Hydrogen in a hard sphere with a tetrahedral field and an electric field

In atomic units and without spin, H = ½p² − 1/r + 0.03(x²z − y²z) + 0.3z in the continuum ball r < 4, with ψ = 0 at its wall. Enclose E, the lowest level with L_z ≡ 1 mod 2 and odd parity in y. Levels are counted within that sector.

Bounds are rounded outwards (lower ones and floors down, upper ones up). Gaps come from the printed numbers.

Split off U = 0.03(x²z − y²z) + 0.3z, which is at least −0.7392 − 1.2 = −1.9392 in the ball. The rest separates, and local energies bound its first levels:
level | orbital (m) | at least | with U = −1.9392
1 | 2p (1) | 0.1435 | −1.7957
2 | 3d (1) | 0.6213 | −1.3179
3 | 4f (1) | 1.1430 | −0.7962
4 | 4f (3) | 1.1430 | −0.7962
5 | 3p (1) | 1.2615 | −0.6777
6 | 5g (1) | 1.7299 | −0.2093
7 | 5g (3) | 1.7299 | −0.2093
8 | 4d (1) | 2.0684 | 0.1292
9 | 6h (1) | 2.3869 | 0.4477
10 | 6h (3) | 2.3869 | 0.4477
11 | 6h (5) | 2.3869 | 0.4477
12 | 5f (1) | 2.9223 | 0.9831

Try f = r(4 − r)Y(1, 1), where Y(ℓ, m) are normalized spherical harmonics with Condon–Shortley signs, taken real and going as sin mφ.
  (x²z − y²z)Y(1, 1) = r³[−(2√5/35)Y(2, 1) + (√210/105)Y(4, 3) + (√30/105)Y(4, 1)], and ⟨r³⟩ = 56/3.
  zY(1, 1) = r[(√5/5)Y(2, 1)], and ⟨r⟩ = 5/2.
With ⟨½p²⟩ = 21/32 and ⟨1/r⟩ = 7/16, E ≤ 0.65625 − 0.4375 ≤ 0.2188, and the variance is 0.2522. Temple's bound E ≥ ⟨H⟩ − variance/(ρ − ⟨H⟩) needs a floor ρ under level 2 but above ⟨H⟩, and −1.3179 is too low.

To raise it, replace U by sU − 1.9392(1 − s), so that every level rises with s. A floor ρ for one level then stays valid at larger s. There, each negative root of (H − ρ)v = μ(H − ρ)²v in a basis gives a floor ρ + 1/μ for one of the levels below (Lehmann). With 308 polynomials, and each s chosen beforehand from their Ritz values:
s | floor used | new floors, from level 1 | seconds, given the matrices
0.25 | 0.9831 for level 12 | −1.3191, −0.8393, −0.3207, −0.3123, −0.1962, 0.2706, 0.2759, 0.6104, 0.9262, 0.9312, 0.9335 | 0.03
0.4 | 0.9262 for level 9 | −1.0410, −0.5578, −0.0444, −0.0231, 0.0898, 0.5539, 0.5673, 0.8957 | 0.03
0.55 | 0.8957 for level 8 | −0.7689, −0.2803, 0.2251, 0.2652, 0.3738, 0.8337, 0.8588 | 0.03
0.75 | 0.8337 for level 6 | −0.4151, 0.0844, 0.5743, 0.6475, 0.7497 | 0.03
1 | 0.5743 for level 3 | 0.0125, 0.5328 | 0.03
With ρ = 0.5328 as the floor for level 2, the single function f gives about 0.21875 − 0.2522/0.3141, so E ≥ −0.59. Three orthogonal functions, each normalized, do better:
function | row of H | row of H² | coefficient
r(4 − r)Y(1, 1) | 0.219, 0.315, 0.266 | 0.3001, 0.9616, 0.2719 | 10
r(4 − r)(r − 5/2)Y(1, 1) | 0.315, 1.481, 0.099 | 0.9616, 4.5739, 0.3987 | −2
r²(4 − r)Y(2, 1) | 0.266, 0.099, 0.750 | 0.2719, 0.3987, 1.3550 | −1
That mixture has ⟨H⟩ ≈ 11.05/105 ≈ 0.105, ⟨H²⟩ ≈ 7.3534/105 ≈ 0.0700 and variance 0.0590, so −0.04 ≤ E ≤ 0.11.

Lehmann's lower bound is Temple's for the best mixture. Here it and Ritz's upper bound use polynomials in r, x, y and z that vanish at the wall, and Δ ≈ 0.520 is the distance to level 2.
degree | functions | Lehmann from 0.5328 | Ritz | gap/Δ | seconds, given the matrices
2 | 1 | −0.59 | 0.22 | 1.6 | 0.003
3 | 3 | −0.031 | 0.062 | 0.18 | 0.003
4 | 7 | 0.004 | 0.026 | 0.042 | 0.003
5 | 13 | 0.0086 | 0.0158 | 0.014 | 0.003
6 | 22 | 0.0118 | 0.0132 | 0.0027 | 0.004
8 | 50 | 0.012491 | 0.012541 | 9.6e-5 | 0.005
10 | 95 | 0.0125250 | 0.0125279 | 5.6e-6 | 0.008
12 | 161 | 0.012527614 | 0.012527671 | 1.1e-7 | 0.02
The first floor, −1.3179, is below E itself.

The best function has ⟨x²z − y²z⟩ ≈ 1.39 (f has 0) and ⟨z⟩ ≈ −1.01 (f has 0), and its largest weights are 0.7724 on Y(1, 1), 0.2000 on Y(2, 1), 0.0208 on Y(3, 1), 0.0026 on Y(4, 3) and 0.0021 on Y(4, 1) (uncertified).

Scaling the applied fields:
factor | steps in s | level 2's floor before | after | lower | upper
0.1 | 1 | 0.4273 | 0.6203 | 0.142216 | 0.142217
0.3 | 2 | 0.0395 | 0.6124 | 0.131723 | 0.131724
0.7 | 5 | −0.7362 | 0.5755 | 0.079214 | 0.079215
1 | 5 | −1.3179 | 0.5328 | 0.012527 | 0.012528
At factor 1.3 no bound was found.